The best order of 5 unequal screened charges in a linear harmonic trap

5 classical particles move on the x axis: 4 of kind A (charge q = 3, trap energy x²) and 1 of kind B (charge q = 4, trap energy 0.5x²). A pair at distance r adds qq′ exp(−r)/r. Find the order in the ground state, and enclose its energy E₀.

Bounds, including the cost of other orders, are rounded outwards (lower ones down, upper ones up), and the closest rival's energy down and its slack up. Percentages come from the printed bounds.

Clusters first. Write each trap energy as kx²/2. The k total 9, so Lagrange's identity bounds the trap energy below by Σ_pairs kk′r²/18, and each pair can be minimized alone.
pair | number | energy | best r | minimum
AA | 6 | (2/9)r² + 9 exp(−r)/r | 2.013 | 1.49774
AB | 4 | (1/9)r² + 12 exp(−r)/r | 2.496 | 1.08845
So E₀ ≥ 13.34. The sum of a triple's three such pair energies has the minimum (certified as below) AAA 5.795731 (×4), AAB 4.466175 (×6). Each pair lies in 3 triples, and dividing the total by 3 gives E₀ ≥ 16.65. The 5 clusters of 4, divided by 3, give 19.36.

In a fixed order each pair energy is convex in x′ − x, so it lies above its tangent at trial positions, a constant force qq′ e⁻ʳ(1 + r)/r². The particles then decouple. With G the net force on one from the others, minimizing kx²/2 − Gx gives E ≥ E_trial − Σ (kx − G)²/(2k) for that whole order. Take AAAAB at −2.2, −0.9, 0.2, 1.4, 3. For each later particle, a row gives the distance, the pair energy and the force on that particle.
A₁ | 1.3, 1.887, 3.338 | 2.4, 0.34, 0.482 | 3.6, 0.068, 0.087 | 5.2, 0.013, 0.015
A₂ | 1.1, 2.723, 5.199 | 2.3, 0.392, 0.563 | 3.9, 0.062, 0.078
A₃ | 1.2, 2.259, 4.141 | 2.8, 0.261, 0.354
A₄ | 1.6, 1.514, 2.461
particle | G | kx | slack
A₁ | −3.922 | −4.4 | 0.0571
A₂ | −2.502 | −1.8 | 0.123
A₃ | 1.186 | 0.4 | 0.154
A₄ | 2.33 | 2.8 | 0.0552
B₅ | 2.908 | 3 | 0.00423
The rows' pair energies sum to 2.308 + 3.177 + 2.52 + 1.514, and the trap adds 12.150. The minimum for AAAAB is therefore in [21.27, 21.67].

trial for AAAAB | lower | upper | gap/E₀
equal spacing 1.3 from −2.3, matched to the equilibrium | 15.3 | 22.3 | 32%
equilibrium rounded to 0.1 | 21.27 | 21.67 | 1.8%
equilibrium rounded to 0.01 | 21.6360 | 21.6425 | 0.030%
equilibrium rounded to 0.001 | 21.642043 | 21.642087 | 0.00020%
Measured from the final upper bound, the cluster bounds leave 38%, 23% and 11%.

The closest rival, AAABA, taken at −2.3, −1, 0.1, 1.3, 2.6, has the unbalanced forces 0.647, −0.699, −0.454, 0.638, −0.232, so it can't go below its energy less its slack, 25.374 − 0.496 = 24.878. Certifying all 3 orders (up to reflection) at their equilibria, in interval arithmetic, took under 0.01 s.
rank | order | spacings | E, at least
1 | AAAAB | 1.25, 1.13, 1.16, 1.59 | 21.642083
2 | AAABA | 1.23, 1.10, 1.23, 1.28 | 25.34
3 | AABAA | 1.21, 1.18, 1.18, 1.21 | 26.33
The first equilibrium's energy is at most 21.642084. So 21.642083 ≤ E₀ ≤ 21.642084, and the ground state is AAAAB. Any inequivalent order costs at least 3.6 more, about 17% of E₀.